Ising model on the triangular lattice, with J₁, J₂, J₃ and Y

The infinite triangular lattice consists of the integer points (x, y), with metric R² = x² + xy + y². Each site has a spin σ = ±1, and H = Σ J σᵢσⱼ + Σ Y σᵢσⱼσₖσₗ, counting each pair once, with couplings labelled by symmetry class. Y acts on every image of the rhombus (0,0), (1,0), (0,1), (1,1) (3 per site).

class | R² | example | pairs per site
1 | 1 | (0,0) to (1,0) | 3
2 | 3 | (0,0) to (1,1) | 3
3 | 4 | (0,0) to (2,0) | 3

Bound the ground-state energy per site, E₀, for (J₁, J₂, J₃, Y) = (4, 1, 2, −1), (8, 5, 9, 2), (6, 4, 2, 3), (5, 3, 1, 1) and (4, 2, 1, 1).

With spatial averages C = ⟨σᵢσⱼ⟩ and U = ⟨σᵢσⱼσₖσₗ⟩, the energy per site is E = 3J₁C₁ + 3J₂C₂ + 3J₃C₃ + 3YU. An inequality that holds in every state of a small cluster can be averaged over all the cluster's symmetry images. That makes it a linear constraint on these moments in any configuration, periodic or not. Below, a, b, c, … are the values on a cluster's sites, in order, and brackets give the classes of their pairs. Each step adds a constraint that the last optimum violates, and minimizes E again. The steps were picked from a wider search, with the final certificate known.

For (4, 1, 2, −1), E = 12C₁ + 3C₂ + 6C₃ − 3U. Term by term, E ≥ −24 at the moments (C₁, C₂, C₃, U) = (−1, −1, −1, 1).
On the equilateral triangle a (0,0), b (1,0), c (0,1) [all pairs in class 1], ⟨(a+b+c)²⟩ = 3 + 6C₁ ≥ 1, as the sum is odd, so L₁ = 1 + 3C₁ ≥ 0. It was −2 at the last optimum; now linear programming gives E ≥ −16 at (−1/3, −1, −1, 1).
On the equilateral triangle a (0,0), b (2,0), c (0,2) [all pairs in class 3], (a+b+c)² ≥ 1 gives L₂ = 1 + 3C₃ ≥ 0. It was −2; now E ≥ −12 at (−1/3, −1, −1/3, 1).
On (2,0), (0,1), (1,2) [all pairs in class 2], (a+b+c)² ≥ 1 gives L₃ = 1 + 3C₂ ≥ 0. It was −2; now E ≥ −10 at (−1/3, −1/3, −1/3, 1).
On a (0,0), b (1,0), c (2,0), d (0,1), e (1,1) [ab, ad, bc, bd, be, ce, de in class 1; ae, cd in 2; ac in 3], ⟨(a+b+c+d+e)²⟩ = 5 + 14C₁ + 4C₂ + 2C₃ ≥ 1, so L₄ = 2 + 7C₁ + 2C₂ + C₃ ≥ 0. It was −4/3; now E ≥ −8 at (−1/3, 1/3, −1/3, 1).
On the rhombus a (0,0), b (1,0), c (0,1), d (1,1), add these lines, whose means follow the arrows:
  bc → C₁
  −ad → −C₂
  −abcd → −U
Over 2⁴ states the least sum is −1, so L₅ = 1 + C₁ − C₂ − U ≥ 0. It was −2/3; now E ≥ −70/9 at (−5/27, −5/27, −1/3, 1).
On a (0,0), b (1,0), c (2,0), d (0,1), e (0,2) [ab, ad, bc, bd, de in 1; be, cd in 2; ac, ae, ce in 3], ⟨(a+b+c+d+e)²⟩ = 5 + 10C₁ + 4C₂ + 6C₃ ≥ 1, so L₆ = 2 + 5C₁ + 2C₂ + 3C₃ ≥ 0. It was −8/27; now E ≥ −36/5 at (−1/5, −1/5, −1/5, 1).
On a (0,0), b (1,0), c (2,0), d (0,1), e (1,1), add:
  ac → C₃
  −(abde + bcde) → −2U
Over 2⁵ states the least sum is −1, so L₇ = 1 + C₃ − 2U ≥ 0. It was −6/5; now E ≥ −6 at (−1/3, 1/3, −1/3, 1/3).
The certificate is E + 6 = L₂ + (5/3)L₄ + (1/3)L₅ + (4/3)L₇, in which no term is negative. From above, a search of periodic cells suggests σ = −1 only where x − y ≡ 0, 1 mod 4 (4-site cell). Per cell 8 of 12, 4 of 12 and 8 of 12 pairs are antiparallel, which matches the optimum, so E₀ = −6.
Relative to the ordering energy (a uniformly random configuration’s energy minus this one’s), 6, the gap went 300%, 167%, 100%, 67%, 33%, 30%, 20%, 0, and dropping one constraint reopens it to 20% (L₇). Dropping just L₂, L₄ or L₅ costs nothing. For general couplings the multipliers are (2J₃ + Y − J₂)/2 on L₂, (J₁ + J₂)/3 on L₄, (2J₁ − 7J₂)/3 on L₅ and (7J₂ − 2J₁ − 9Y)/6 on L₇. Varying J₃ alone, the proof holds for J₃ ≥ 1. Below 1 the structure is beaten by σ = −1 only where y ≡ 0 mod 2 (2-site cell), with moments (−1/3, −1/3, 1, 1).

For (8, 5, 9, 2), E = 24C₁ + 15C₂ + 27C₃ + 6U. With L₁ to L₇, E ≥ −108/5 at (−1/15, −1/3, −1/3, −1).
On the rhombus a (0,0), b (1,0), c (0,1), d (1,1) [ab, ac, bc, bd, cd in 1; ad in 2; abcd in U], ⟨(1−a)(1−b)(1−c)(1−d) + (1+a)(1+b)(1+c)(1+d)⟩ = 2 + 10C₁ + 2C₂ + 2U, so L₈ = 1 + 5C₁ + C₂ + U ≥ 0. It was −2/3; now E ≥ −92/5 at (1/15, −1/3, −1/3, −1).
On the sites of L₈, ⟨(1−a)(1+b)(1+c)(1−d) + (1+a)(1−b)(1−c)(1+d)⟩ = 2 − 6C₁ + 2C₂ + 2U, so L₉ = 1 − 3C₁ + C₂ + U ≥ 0. It was −8/15; now E ≥ −18 at (0, −1/3, −1/3, −2/3).
On a (0,0), b (1,0), c (2,0), d (0,1), e (1,1), f (0,2), add:
  ab + ad + bc + bd + be + ce + de + df + ef → 9C₁
  ae + bf + cd → 3C₂
  2(ac + af + cf) → 6C₃
  abde + bcde + bdef → 3U
Over 2⁶ states the least sum is −3, so L₁₀ = 1 + 3C₁ + C₂ + 2C₃ + U ≥ 0. It was −2/3; now E ≥ −72/5 at (−1/15, −1/3, −1/3, 1/5).
On a (1,−1), b (0,0), c (2,0), d (0,1), e (1,1) [ab, bd, ce, de in 1; ac, ad, be, cd in 2; ae, bc in 3], ⟨(a+b+c+d+e)²⟩ = 5 + 8C₁ + 8C₂ + 4C₃ ≥ 1, so L₁₁ = 1 + 2C₁ + 2C₂ + C₃ ≥ 0. It was −2/15; now E ≥ −14 at (0, −1/3, −1/3, 0).
The certificate is E + 14 = 4L₂ + L₃ + 6L₁₀ + 3L₁₁. Take σ = −1 only where 2x − y ≡ 0, 1, 3, 6 mod 8 (8-site cell). Per cell 12 of 24, 16 of 24 and 16 of 24 pairs are antiparallel, which matches the optimum, so E₀ = −14.
Relative to the ordering energy, 14, the gap went 54%, 31%, 29%, 2.9%, 0, and dropping one constraint reopens it to 37% (L₂), 2.4% (L₃), 29% (L₁₀) or 2.9% (L₁₁). As U = −(1/6)L₂ + (2/3)L₃ + L₁₀ − (3/2)L₁₁, any configuration within ε of E₀ has −(1/2)ε ≤ U ≤ (2/3)ε.

For (6, 4, 2, 3), E = 18C₁ + 12C₂ + 6C₃ + 9U. With L₁ to L₁₁, E ≥ −10 at (0, −1/3, 0, −2/3).
On the sites of L₇, add:
  ac → C₃
  abde + bcde → 2U
Over 2⁵ states the least sum is −1, so L₁₂ = 1 + C₃ + 2U ≥ 0. It was −1/3; now E ≥ −83/9 at (−1/27, −1/3, −1/27, −13/27).
On the centred hexagon a (1,0), b (2,0), c (0,1), d (1,1), e (2,1), f (0,2), g (1,2), add:
  2(ab + ac + be + cf + eg + fg) + ad + bd + cd + de + df + dg → 18C₁
  2(ae + af + bc + bg + cg + ef) → 12C₂
  2(ag + bf + ce) → 6C₃
  abcd + abde + acdf + bdeg + cdfg + defg → 6U
Over 2⁷ states the least sum is −6, so L₁₃ = 1 + 3C₁ + 2C₂ + C₃ + U ≥ 0. It was −8/27; now E ≥ −8 at (0, −1/3, 1/3, −2/3).
The certificate is E + 8 = (7/8)L₃ + (9/8)L₈ + (15/8)L₁₂ + (33/8)L₁₃. Take σ = −1 only at (0,0), (1,0), (1,1), (1,3), with periods (2,0), (−2,4) (8-site cell). Per cell 12 of 24, 16 of 24 and 8 of 24 pairs are antiparallel, which matches the optimum, so E₀ = −8.
Relative to the ordering energy, 8, the gap went 25%, 15%, 0, and dropping one constraint reopens it to 13% (L₈), 13% (L₁₂) or 15% (L₁₃). Dropping just L₃ costs nothing. The simpler choice of σ = −1 only where x − y ≡ 0, 1, 2 mod 6 (6-site cell) has moments (1/9, −1/3, −1/3, −1/3), so the certificate's nonzero term is L₈ = 8/9, and it lies (9/8)·(8/9) = 1 above the lower bound.

For (5, 3, 1, 1), E = 15C₁ + 9C₂ + 3C₃ + 3U. With L₁ to L₁₃, E ≥ −5 at (−1/6, −1/3, 0, 1/6).
On the centred hexagon a (1,0), b (2,0), c (0,1), d (1,1), e (2,1), f (0,2), g (1,2) [ab, ac, ad, bd, be, cd, cf, de, df, dg, eg, fg in 1; ae, af, bc, bg, cg, ef in 2; ag, bf, ce in 3], ⟨(a+b+c+d+e+f+g)²⟩ = 7 + 24C₁ + 12C₂ + 6C₃ ≥ 1, so L₁₄ = 1 + 4C₁ + 2C₂ + C₃ ≥ 0. It was −1/3; now E ≥ −14/3 at (−1/9, −1/3, 1/9, −1/9).
The certificate is E + 14/3 = (2/3)L₃ + L₈ + 2L₁₃ + L₁₄. Take σ = −1 only where 2x − y ≡ 0, 1, 4 mod 6 (6-site cell). Per cell 10 of 18, 12 of 18 and 8 of 18 pairs are antiparallel, which matches the optimum, so E₀ = −14/3.
Relative to the ordering energy, 14/3, the gap went 7.1%, 0, and dropping one constraint reopens it to 29% (L₃), 29% (L₈), 11% (L₁₃) or 7.1% (L₁₄). For general couplings the multipliers are (6J₂ − J₁ − 8J₃ − Y)/6 on L₃, (J₁ − 4J₃ + Y)/2 on L₈, (4J₃ + 5Y − J₁)/2 on L₁₃ and (J₁ + 2J₃ − 5Y)/2 on L₁₄. Varying J₃ alone, the proof holds for 0 ≤ J₃ ≤ 3/2. Below 0 the structure is beaten by σ = −1 only where y ≡ 0 mod 2 (2-site cell), with moments (−1/3, −1/3, 1, 1). Above 3/2 it is beaten by σ = −1 only where 2x − y ≡ 0, 1, 3, 6 mod 8 (8-site cell), with moments (0, −1/3, −1/3, 0).

For (4, 2, 1, 1), E = 12C₁ + 6C₂ + 3C₃ + 3U. With L₁ to L₁₄, E ≥ −24/7 at (−1/7, −1/7, −1/7, −1/7).
The certificate is E + 24/7 = (9/14)L₈ + (3/14)L₁₀ + (15/7)L₁₃ + (3/7)L₁₄. Take σ = −1 only where 2x − y ≡ 0, 1, 3 mod 7 (7-site √7×√7 cell). Per cell 12 of 21, 12 of 21 and 12 of 21 pairs are antiparallel, which matches the optimum, so E₀ = −24/7.
Relative to the ordering energy, 24/7, dropping one constraint reopens the gap to 17% (L₈), 2.1% (L₁₀), 17% (L₁₃) or 5.0% (L₁₄). In this structure (0,1) and its periodic copies can each change at no cost, and no two share a term, so the residual entropy is at least (1/7) ln 2 per site.

The searches whose results were kept took 1 s.